Lehmann's bounds on two ¹Σg⁺ levels of CH₂⁶⁺ (line, R = 0.6 bohr)

Two electrons move in the continuum around fixed nuclei: H(1), C and H(2) lie on a line in that order, with spacing R, where R = 0.6. In atomic units Ĥ = h₁ + h₂ + 1/r₁₂, with h = −∇²/2 − 1/r_H(1) − 6/r_C − 1/r_H(2). Energies omit the nuclear repulsion, 2·6/0.6 + 1/1.2 ≈ 20.833. The point group is D∞h, of whose rotations about the z axis only multiples of 45° are used to sort the states. In the sector ¹Σg⁺ (totally symmetric), the levels are E₀ ≤ E₁ ≤ …, with each multiplet counted once. Enclose the lowest few together.

Energy bounds are rounded outwards (lower ones and ρ down, upper ones up), and certified gaps are rounded up. The height above E₀ and its percentage come from the printed bounds.

The states of h below −1.7 are counted by the eigenvalues above 1 of its Birman–Schwinger kernel. Expanding that in 1950 Sturmians, with a bound on the rest, shows that eigenvalue number 31 is at most 0.883, so there are only 30: 6×σg + 4×σu + 4×πu + 2×πg + 2×δg + δu + φu. Gaussian orbitals |i⟩ approximate those, and 2×πu + 3×σg + 2×σu + πg + δg more, marked °, allow for correlation. Bounds on their residuals prove h ≥ Σ eᵢ|i⟩⟨i| − 1.7(1 − P), where P projects on all 43. These are the main ones used below, with their radius about the centre of charge, their mean inverse distance from each kind of centre (which shows where they sit) and their e:

orbital | √⟨r²⟩ | ⟨1/r_H(1)⟩ | ⟨1/r_C⟩ | e
1σg | 0.288 | 1.67 | 6.01 | −21.332
2σg | 0.937 | 1.32 | 1.78 | −6.889
3σg | 1.3 | 1.09 | 0.95 | −3.827
4σg | 2.0 | 0.66 | 0.82 | −3.200
5σg | 2.7 | 0.56 | 0.51 | −2.095
6σg | 3.4 | 0.40 | 0.47 | −1.846
7σg° | 1.8 | 1.61 | 1.30 | −0.285

Without repulsion a configuration has its bare energy, the sum of its e. A state with an electron outside P is only known to lie above −21.332 − 1.7 = −23.032, a ceiling on every bound from these orbitals. Bazley's projection restores part of the repulsion: by Cauchy–Schwarz, 1/r₁₂ is at least the operator that is (Q r₁₂ Q)⁻¹ on a set Q of configurations and 0 elsewhere, so that replacement lowers every level.

Alone in Q, a configuration is lifted by 1/⟨r₁₂⟩, which is less than its true ⟨1/r₁₂⟩, while the others stay at their bare energies. The lowest few are:

sector | configuration | bare | ⟨r₁₂⟩ | bare + 1/⟨r₁₂⟩ | ⟨1/r₁₂⟩
¹Σg⁺ | (1σg)² | −21.332 − 21.332 = −42.664 | 0.3636 | −39.91 | 3.76
¹Σg⁺ | 1σg 2σg | −21.332 − 6.889 = −28.221 | 0.8991 | −27.11 | 1.63
¹Σg⁺ | 1σg 3σg | −21.332 − 3.827 = −25.159 | 1.257 | −24.36 | 0.952
¹Σg⁺ | 1σg 4σg | −21.332 − 3.200 = −24.532 | 1.878 | −24.00 | 0.765
¹Σg⁺ | 1σg 5σg | −21.332 − 2.095 = −23.427 | 2.544 | −23.03 | 0.514
¹Σg⁺ | 1σg 6σg | −21.332 − 1.846 = −23.178 | 3.244 | −22.87 | 0.446
¹Σg⁺ | 1σg 7σg° | −21.332 − 0.285 = −21.617 | 1.416 | −20.91 | 1.26

That projection supplies a ρ ≤ Eₙ. Take the lowest n Ritz functions ψ of K correlated Gaussians, with upper bounds λ and residuals r = (Ĥ − λ)ψ. If their matrix of (Ĥ − x)(Ĥ − ρ) has k negative eigenvalues, then at least k levels lie between x and ρ, so Eₙ₋ₖ > x. That is Lehmann's bound. Even with half its kinetic energy, h is certified to stay above −41. So with T the electrons' kinetic energy and any s > 0, Ĥ + c ≥ (T + s)/2 for c = 82 + s/2. Dividing the product by Ĥ + c gives a weighted bound, in which (ρ + c)μ takes the place of ‖r‖² when x is near λ, for a certified μ ≥ 2⟨r|(T + s)⁻¹|r⟩. For comparison, "one by one" estimates the gap from applying that to single functions from the top down, each taking as its ρ the better of the result for the level above and Bazley's bound on it.

¹Σg⁺ has 9·10/2 (σg⊗σg) + 6·7/2 (σu⊗σu) + 6·7/2 (πu⊗πu) + 3·4/2 (πg⊗πg) + 3·4/2 (δg⊗δg) + 1·2/2 (δu⊗δu) + 1·2/2 (φu⊗φu) = 101 configurations. With Q made from the lowest orbitals:

orbitals | size of Q | E₀ ≥ | E₁ ≥ | E₂ ≥
1 | 1 | −39.914 | −28.221 | −25.159
2 | 2 | −39.906 | −28.221 | −25.159
3 | 4 | −39.801 | −27.039 | −25.159
5 | 5 | −39.794 | −27.029 | −25.159
8 | 9 | −39.794 | −27.027 | −24.532
13 | 14 | −39.787 | −27.027 | −24.532
18 | 29 | −39.762 | −26.976 | −24.329
30 | 49 | −39.749 | −26.960 | −24.329
35 | 74 | −39.643 | −26.877 | −24.285
43 | 101 | −39.313 | −26.755 | −24.281

Take n = 2, ρ = −24.281, s = 20 and c = 92. In brackets is each Ritz value's gap to its weighted lower bound, with both rounded outwards:

K | λ₀ | λ₁ | seconds
8 | −38.980 (0.808) | −26.493 (8.496) | 0.5
16 | −39.043 (0.204) | −26.668 (1.430) | 1
32 | −39.059 (0.025) | −26.689 (0.139) | 2.0
64 | −39.0610 (0.0018) | −26.691 (0.014) | 5.5
128 | −39.06117 (0.00012) | −26.69197 (0.00088) | 19
256 | −39.061185 (0.000017) | −26.69198 (0.00016) | 71

At K = 256, the certified gaps compare with the estimates from the matrix's diagonal alone:

level | ‖r‖²/(ρ − λ) | unweighted gap | μ(ρ + c)/(ρ − λ) | weighted gap | one by one
E₀ | 5.83/14.780185 ≈ 0.39 | 0.40 | 3.51×10⁻⁶·67.719/14.780185 ≈ 1.6×10⁻⁵ | 0.000017 | 1.9×10⁻⁵
E₁ | 5.48/2.41098 ≈ 2.3 | 2.3 | 5.32×10⁻⁶·67.719/2.41098 ≈ 0.00015 | 0.00016 | 0.00015

level | leading configurations (uncertified) | best enclosure | height above E₀
E₀ | (1σg)² 99% | [−39.061202, −39.061185] | —
E₁ | 1σg 2σg 97% | [−26.69214, −26.69198] | [12.369045, 12.369222] (±0.00072%)